Temple and Lehmann bounds for the Haken exciton potential in two dimensions, |m| = 1

In the continuum in two dimensions, H = −½∇² + V(r) in atomic units, with V(r) = −(1 + 0.25(e^(−0.5r) + e^(−r)))/r. Bound the lowest level E with |m| = 1, using N-term polynomials in r times r^(3/2) e^(−0.9r) or in r² times r^(3/2) e^(−0.175r²) as reduced radial functions. Errors are relative to the binding energy.

Bounds are rounded outwards (lower ones down, upper ones up), and Temple's parameter ρ is rounded down. Errors and the gap come from the printed numbers.

Temple's bound, E ≥ ⟨H⟩ − σ²/(ρ − ⟨H⟩) with σ² = ⟨H²⟩ − ⟨H⟩², follows from (H − E)(H − ρ) ≥ 0. It needs a ρ above ⟨H⟩ and no higher than the rest of this sector's spectrum. Interval arithmetic shows V + 0.375/r² ≥ 0.05197 + 0.00234431145/sinh²(0.093r) − 0.11067 coth(0.093r). That Eckart potential, a constant plus ½[s(s − 1)α²/sinh²(αr) − bα coth(αr)] with α = 0.093, s = 1.39 and b = 2.38, adds ½[−b²/(2n + 2s)² − α²(n + s)²] to that constant for n nodes. It therefore has its second level at 0.05197 + ½[−(2.38/4.78)² − 0.22227²] ≈ −0.0967, so take ρ = −0.1. For reference, node counting gives −0.307278563 < E < −0.307278562. The tables give the N-term Ritz upper bound, that state's variance and Temple bound, and Lehmann's lower bound. Brackets give errors from the middle of the node count's interval.

For u = r^(3/2) e^(−0.9r), Hu/u = 0.35/r − 0.405 − 0.25e^(−0.5r)/r − 0.25e^(−r)/r. ⟨1/r⟩ = 3/5 = 0.6, ⟨e^(−0.5r)/r⟩ = 17496/60835 ≈ 0.2875976 and ⟨e^(−r)/r⟩ = 2187/13720 ≈ 0.1594023, so ⟨H⟩ ≈ −0.30674998. The square is 0.1225/r² − 0.2835/r + 0.164025 − 0.175e^(−0.5r)/r² + 0.2025e^(−0.5r)/r − 0.1125e^(−r)/r² + 0.2025e^(−r)/r + 0.125e^(−1.5r)/r² + 0.0625e^(−2r)/r², so ⟨H²⟩ ≈ 0.0661500 − 0.1701000 + 0.1640250 − 0.0578790 + 0.0582385 − 0.0251059 + 0.0322790 + 0.0200826 + 0.0075727 ≈ 0.095263 and σ² ≈ 0.001167. Temple subtracts 0.001167/0.2067 ≈ 0.005646.
With u normalized and ru added, the matrices of 1, H and H² are S ≈ [[1, 2.22222], [2.22222, 6.17284]], H ≈ [[−0.30675, −0.686479], [−0.686479, −1.44632]] and G ≈ [[0.095263, 0.22558], [0.22558, 0.705455]]. From the unrounded entries, Ritz's equation is λ² + 0.2339426λ − 0.02235242 ≈ 0. Lehmann's bound, the best Temple bound in the span, is the root below ρ of det(G − ρH − λ(H − ρS)), here λ² − 0.5388875λ − 0.2627292 ≈ 0.
N | Ritz | its σ² | its Temple bound | Lehmann
1 | −0.30674 (0.18%) | 0.00117 | −0.3124 (1.7%) | −0.3124 (1.7%)
2 | −0.30679 (0.16%) | 0.00143 | −0.3138 (2.1%) | −0.3097 (0.79%)
3 | −0.307246 (0.011%) | 0.000191 | −0.30817 (0.29%) | −0.30751 (0.075%)
4 | −0.3072724 (0.0020%) | 0.0000460 | −0.30750 (0.072%) | −0.307324 (0.015%)
6 | −0.30727839 (0.000056%) | 2.08×10⁻⁶ | −0.3072885 (0.0032%) | −0.3072805 (0.00063%)
8 | −0.3072785562 (2.1×10⁻⁶%) | 1.09×10⁻⁷ | −0.30727909 (0.00017%) | −0.307278655 (0.000030%)
At N = 8 (90 ms), the Ritz state's innermost 1% of probability carries 84% of σ², and its outermost 1% carries 1%. The node count's ρ = −0.094 would take Lehmann's bound to −0.307278646 (0.000027%).

For u = r^(3/2) e^(−0.175r²), Hu/u = −1/r + 0.7 − 0.06125r² − 0.25e^(−0.5r)/r − 0.25e^(−r)/r. ⟨1/r⟩ = √35 √π/20 ≈ 0.5242989, ⟨r²⟩ = 40/7 ≈ 5.714286, ⟨e^(−0.5r)/r⟩ ≈ 0.2179470 and ⟨e^(−r)/r⟩ ≈ 0.1034259, so ⟨H⟩ ≈ −0.254642. The square is 1/r² − 1.4/r + 0.49 + 0.1225r − 0.08575r² + 0.0037515625r⁴ + 0.5e^(−0.5r)/r² − 0.35e^(−0.5r)/r + 0.030625r e^(−0.5r) + 0.5625e^(−r)/r² − 0.35e^(−r)/r + 0.030625r e^(−r) + 0.125e^(−1.5r)/r² + 0.0625e^(−2r)/r², so ⟨H²⟩ ≈ 0.3500000 − 0.7340185 + 0.4900000 + 0.2752569 − 0.4900000 + 0.1837500 + 0.0887992 − 0.0762814 + 0.0209111 + 0.0571109 − 0.0361990 + 0.0073474 + 0.0079515 + 0.0026729 ≈ 0.147301 and σ² ≈ 0.082458. Temple subtracts 0.082458/0.15464 ≈ 0.5332.
Adding r²u gives S ≈ [[1, 5.71429], [5.71429, 48.9796]], H ≈ [[−0.254642, −1.47768], [−1.47768, −5.82921]] and G ≈ [[0.147301, 0.595579], [0.595579, 5.06768]]. From the unrounded entries, Ritz's equation is λ² + 0.0865918λ − 0.0428239 ≈ 0. Lehmann's is λ² + 0.00688325λ − 0.510686 ≈ 0.
N | Ritz | its σ² | its Temple bound | Lehmann
1 | −0.2546 (17%) | 0.08246 | −0.788 (156%) | −0.788 (156%)
2 | −0.2547 (17%) | 0.0808 | −0.778 (153%) | −0.719 (134%)
3 | −0.286 (6.9%) | 0.0686 | −0.655 (113%) | −0.526 (71%)
4 | −0.287 (6.6%) | 0.0710 | −0.667 (117%) | −0.513 (67%)
6 | −0.2959 (3.7%) | 0.0658 | −0.632 (106%) | −0.449 (46%)
8 | −0.2998 (2.4%) | 0.0611 | −0.606 (97%) | −0.415 (35%)
At N = 8 (1.8 s), the Ritz state's innermost 1% of probability carries 76% of σ², and its outermost 1% carries 1%.

With ρ = −0.1, the tables give at best −0.307278655 ≤ E ≤ −0.3072785562, a gap of 0.000032%.